Lattice gas on the square bilayer, with V₁, V₁′ and W

The infinite square bilayer consists of the integer points (x, y, z) with z = 0 or 1, with metric R² = x² + y² + z². Each site has an occupation n = 0 or 1, and H = Σ V nᵢnⱼ + Σ W nᵢnⱼnₖ, counting each pair once, with couplings labelled by symmetry class. W acts on every image of the right triangle (0,0,0), (1,0,0), (0,0,1) (4 per site).

class | R² | example | pairs per site
1 | 1 | (0,0,0) to (1,0,0), Δz = 0 | 2
1′ | 1 | (0,0,0) to (0,0,1), Δz = ±1 | 1/2

Bound the least energy per site E₀ at each density θ from 0 to 1, for (V₁, V₁′, W) = (10, 7, 2), (20, −3, 3), (−4, −3, 1), (12, 1, −2) and (6, −5, −1).

With spatial averages θ = ⟨n⟩, P = ⟨nᵢnⱼ⟩ and T = ⟨nᵢnⱼnₖ⟩, the energy per site is E = 2V₁P₁ + (1/2)V₁′P₁′ + 4WT. An inequality that holds in every state of a small cluster can be averaged over all the cluster's symmetry images. That makes it a linear constraint on these moments in any configuration, periodic or not. Below, a, b, c, … are the values on a cluster's sites, in order, and brackets give the classes of their pairs. Coexisting domains of two structures attain the chord between their points (θ, E). Kanamori's method proves a chord to be E₀ by writing E minus the chord as a sum of nonnegative terms.

For (10, 7, 2), E = 20P₁ + (7/2)P₁′ + 8T. A search of periodic cells suggests these structures, with moments (θ, P₁, P₁′, T):
I: the empty lattice; (0, 0, 0, 0); E = 0
II: particles only where x + y + z ≡ 0 mod 2 (4-site cell); (1/2, 0, 0, 0); E = 0
III: vacancies only at (0,0,1), with periods (1,1,0), (1,−1,0) (4-site cell); (3/4, 1/2, 1/2, 1/4); E = 55/4
IV: the full lattice; (1, 1, 1, 1); E = 63/2

Chord I–II is exact, as E = 20P₁ + (7/2)P₁′ + 8T ≥ 0.
On the pair a (0,0,0), b (0,0,1) [in class 1′], L₁ = ⟨(1−a)(1−b)⟩ = 1 − 2θ + P₁′ ≥ 0.
On (0,0,0), (1,0,0) [in class 1], L₂ = ⟨(1−a)(1−b)⟩ = 1 − 2θ + P₁ ≥ 0.
On the square a (0,0,0), b (1,0,0), c (0,0,1), d (1,0,1), add these lines, whose means follow the arrows:
  −(a + b + c + d) → −4θ
  abc + abd + acd + bcd → 4T
Over 2⁴ states the least sum is −2, so L₃ = 1 − 2θ + 2T ≥ 0.
Chord II–III is exact, as E − (55θ − 55/2) = (7/2)L₁ + 20L₂ + 4L₃ ≥ 0.
On (0,0,0), (1,0,0), (0,0,1) [ab in class 1; ac in 1′; abc in T], L₄ = ⟨a(1−b)(1−c)⟩ = θ − P₁ − P₁′ + T ≥ 0.
Chord III–IV is exact, as E − (71θ − 79/2) = (23/2)L₁ + 28L₂ + 8L₄ ≥ 0.

So at chemical potential μ the ground state has θ = 1/2 for 0 < μ < 55 and θ = 3/4 for 55 < μ < 71. A linear program at fixed θ also bounds E₀, starting from the range that the one-site moment leaves each term alone (Fréchet's inequalities). At the θ of II and III these already give E₀ ≥ 0 and 55/4, which they attain. The L add nothing there.

For (20, −3, 3), E = 40P₁ − (3/2)P₁′ + 12T. The candidates are:
I: θ = 0, E = 0
V: particles only where x + y ≡ 0 mod 2 (4-site cell); (1/2, 0, 1/2, 0); E = −3/4
III: θ = 3/4, E = 89/4
IV: θ = 1, E = 101/2

Chord I–V is exact, as E + (3/2)θ = (3/2)L₄ + (83/2)P₁ + (21/2)T ≥ 0.
Chord V–III is exact, as E − (92θ − 187/4) = (83/2)L₂ + (21/4)L₃ + (3/2)L₄ ≥ 0.
Chord III–IV is exact, as E − (113θ − 125/2) = (21/2)L₁ + 52L₂ + 12L₄ ≥ 0.
So θ = 1/2 for −3/2 < μ < 92 and θ = 3/4 for 92 < μ < 113.

For (−4, −3, 1), E = −8P₁ − (3/2)P₁′ + 4T. The candidates are:
I: θ = 0, E = 0
VI: particles only where z ≡ 0 mod 2 (2-site cell); (1/2, 1/2, 0, 0); E = −4
IV: θ = 1, E = −11/2

On the sites of L₂, L₅ = ⟨b(1−a)⟩ = θ − P₁ ≥ 0.
Chord I–VI is exact, as E + 8θ = 4L₄ + 4L₅ + (5/2)P₁′ ≥ 0.
Chord VI–IV is exact, as E − (−3θ − 5/2) = (5/2)L₁ + 4L₄ + 4L₅ ≥ 0.
So θ = 1/2 for −8 < μ < −3. At θ = 1/2 the linear program's bound, with Fréchet's inequalities always kept, drops from −4 to −19/4 without L₄. No other single L matters there.

For (12, 1, −2), E = 24P₁ + (1/2)P₁′ − 8T. The candidates are:
I: θ = 0, E = 0
II: θ = 1/2, E = 0
IV: θ = 1, E = 33/2

On (0,0,0), (1,0,0), (0,0,1) [ab in class 1; abc in T], L₆ = ⟨ab(1−c)⟩ = P₁ − T ≥ 0.
Chord I–II is exact, as E = 8L₆ + 16P₁ + (1/2)P₁′ ≥ 0.
Chord II–IV is exact, as E − (33θ − 33/2) = (1/2)L₁ + 16L₂ + 8L₆ ≥ 0.
So θ = 1/2 for 0 < μ < 33. At θ = 1/2 the linear program's bound drops from 0 to −4 without L₆. No other single L matters there.

For (6, −5, −1), E = 12P₁ − (5/2)P₁′ − 4T. The candidates are:
I: θ = 0, E = 0
V: θ = 1/2, E = −5/4
IV: θ = 1, E = 11/2

Chord I–V is exact, as E + (5/2)θ = (5/2)L₄ + (13/2)L₆ + 8P₁ ≥ 0.
Chord V–IV is exact, as E − ((27/2)θ − 8) = 8L₂ + (5/2)L₄ + (13/2)L₆ ≥ 0.
So θ = 1/2 for −5/2 < μ < 27/2. At θ = 1/2 the linear program's bound drops from −5/4 to −13/4 without L₆. No other single L matters there.

The searches whose results were kept took 0.4 s.